Bottom of the lowest band, from local energies, in a hexagonal lattice with space group P6₃cm

A particle in the infinite continuum has H = −∇² + V, where

V = −2.5 C₁ − 2 C₂
C₁ = [cos x + cos y + cos(x − y)] sin 2z
C₂ = [sin(2x − y) − sin(x − 2y) − sin(x + y)] sin z

The coordinates are the phases bᵢ·r of the cell's reciprocal basis, so ∇² = ∂x² + ∂x∂y + ∂y² + 0.5∂z², with energies in units of ħ²b₁²/2m. Reciprocal vectors G = (h, j, l) have integer entries, and |G|² = h² + hj + j² + 0.5l². Bound the least energy E₀, which is measured from V's mean.

Bounds are rounded outwards (lower ones down, upper ones up). Percentages come from the printed numbers.

Term by term V ≥ −(2.5×3 + 2×3) = −13.5, and subdividing the cell proves V ≥ v = −7.51. To improve on E₀ ≥ −7.51, write H = (∇ + ∇S)†·(∇ + ∇S) + ε, with S real and periodic. Here ε = V + ∇²S − |∇S|² is the local energy of exp(−S). The first term is nonnegative and annihilates exp(−S), so min ε ≤ E₀ ≤ max ε (Barta).

Build S from C₁ and C₂. Each symmetrized wave C below has −∇²C = tC, so its coefficient in ∇Cᵢ·∇Cⱼ is that in CᵢCⱼ times (tᵢ + tⱼ − t)/2.

wave | t | size at most
C₁ | 3 | 3
C₂ | 3.5 | 3
C₃ = cos x + cos y + cos(x − y) | 1 | 3
C₄ = cos 2z | 2 | 1
C₅ = cos(2x − y) + cos(x − 2y) + cos(x + y) | 3 | 3
C₆ = cos 2x + cos 2y + cos(2x − 2y) | 4 | 3
C₇ = [cos(2x − y) + cos(x − 2y) + cos(x + y)] cos 2z | 5 | 3
C₈ = [sin(3x − 2y) + sin(3x − y) − sin(2x − 3y) − sin(2x + y) − sin(x − 3y) − sin(x + 2y)] cos z | 7.5 | 6
C₉ = cos 4z | 8 | 1
C₁₀ = cos 3x + cos 3y + cos(3x − 3y) | 9 | 3
C₁₁ = [cos x + cos y + cos(x − y)] cos 4z | 9 | 3
C₁₂ = [cos 3x + cos 3y + cos(3x − 3y)] cos 2z | 11 | 3
C₁₃ = [cos(2x − y) + cos(x − 2y) + cos(x + y)] cos 4z | 11 | 3
C₁₄ = [sin(3x − 2y) + sin(3x − y) − sin(2x − 3y) − sin(2x + y) − sin(x − 3y) − sin(x + 2y)] cos 3z | 11.5 | 6
C₁₅ = cos(4x − 2y) + cos(2x − 4y) + cos(2x + 2y) | 12 | 3
C₁₆ = [cos 2x + cos 2y + cos(2x − 2y)] cos 4z | 12 | 3
C₁₇ = [cos(4x − 2y) + cos(2x − 4y) + cos(2x + 2y)] cos 2z | 14 | 3

C₁² = 3/4 + (1/2) C₃ + (1/2) C₅ + (1/4) C₆ − (3/4) C₉ − (1/2) C₁₁ − (1/2) C₁₃ − (1/4) C₁₆, so |∇C₁|² = 9/4 + (5/4) C₃ + (3/4) C₅ + (1/4) C₆ + (3/4) C₉ + (3/4) C₁₁ + (5/4) C₁₃ + (3/4) C₁₆
C₁C₂ = (1/4) C₈ − (1/4) C₁₄, so ∇C₁·∇C₂ = −(1/8) C₈ + (5/8) C₁₄
C₂² = 3/4 − (3/4) C₄ − (1/2) C₅ + (1/2) C₇ + (1/2) C₁₀ − (1/2) C₁₂ − (1/4) C₁₅ + (1/4) C₁₇, so |∇C₂|² = 21/8 − (15/8) C₄ − C₅ + (1/2) C₇ − (1/2) C₁₀ + C₁₂ + (5/8) C₁₅ − (7/8) C₁₇

For S = s₁C₁ + s₂C₂, ε has mean −2.25 s₁² − 2.625 s₂², and its terms include C₁ times −2.5 − 3 s₁ and C₂ times −2 − 3.5 s₂.

The coefficients −5/6 and −4/7 would make ∇²S cancel V. Tuned for a term-by-term estimate, S = −0.26 C₁ − 0.23 C₂ gives
ε = −0.2909625 − 1.72 C₁ − 1.195 C₂ − 0.0845 C₃ + 0.0991875 C₄ + 0.0022 C₅ − 0.0169 C₆ − 0.02645 C₇ + 0.01495 C₈ − 0.0507 C₉ + 0.02645 C₁₀ − 0.0507 C₁₁ − 0.0529 C₁₂ − 0.0845 C₁₃ − 0.07475 C₁₄ − 0.0330625 C₁₅ − 0.0507 C₁₆ + 0.0462875 C₁₇.
The waves add up to at most 10.858 in size, so E₀ ≥ −11.15, which is no better than v.

Tuned for the true minimum, S = −0.39 C₁ − 0.23 C₂ gives
ε = −0.4810875 − 1.33 C₁ − 1.195 C₂ − 0.190125 C₃ + 0.0991875 C₄ − 0.061175 C₅ − 0.038025 C₆ − 0.02645 C₇ + 0.022425 C₈ − 0.114075 C₉ + 0.02645 C₁₀ − 0.114075 C₁₁ − 0.0529 C₁₂ − 0.190125 C₁₃ − 0.112125 C₁₄ − 0.0330625 C₁₅ − 0.114075 C₁₆ + 0.0462875 C₁₇.
Subdivision proves −4.20 ≤ ε ≤ 4.0 everywhere.

Since min ε is concave in S, it can be maximized numerically, and then proved by subdivision. The listed waves join S in order of their terms' sizes in the last ε above. The shortfall is measured from the upper end of −2.697 ≤ E₀ ≤ −2.696, which Ritz's method and a Schur complement give in 595 fully symmetric functions (the ground state is positive, so it has that symmetry).

waves in S | rounded coefficients of C₁, C₂ | E₀ ≥ | relative shortfall | time
C₁ and C₂ | −0.39, −0.23 | −4.20 | 56% | 0.1 s
+ C₃, C₁₄ | −0.40, −0.30 | −3.31 | 23% | 2.9 s
+ C₁₁, C₁₃, C₁₆ | −0.51, −0.31 | −3.03 | 12% | 0.7 s
+ C₅, C₆, C₈, C₁₂, C₁₇ | −0.52, −0.32 | −3.02 | 12% | 0.7 s
+ C₄, C₇, C₉, C₁₀, C₁₅ | −0.52, −0.32 | −2.97 | 10% | 0.9 s
+ 17 more from the previous row's ε | −0.59, −0.33 | −2.85 | 5.7% | 1.6 s

The dual of the first row minimizes the energy over densities subject only to the uncertainty relation ⟨−∇²⟩ ≥ (9/4) ⟨C₁⟩²/⟨9/4 + (5/4) C₃ + (3/4) C₅ + (1/4) C₆ + (3/4) C₉ + (3/4) C₁₁ + (5/4) C₁₃ + (3/4) C₁₆⟩ and those for other mixtures of C₁ and C₂. These means are uncertified:

mean of | relaxed density | ground state
C₁ | 2.2 | 1.8
C₂ | 0 | 0.14
−∇² | 1.3 | 2.0

Second-order perturbation theory gives −2.5²×(3/4)/3 − 2²×(3/4)/3.5 ≈ −2.420, which is provably too high, by about 10% of |E₀|.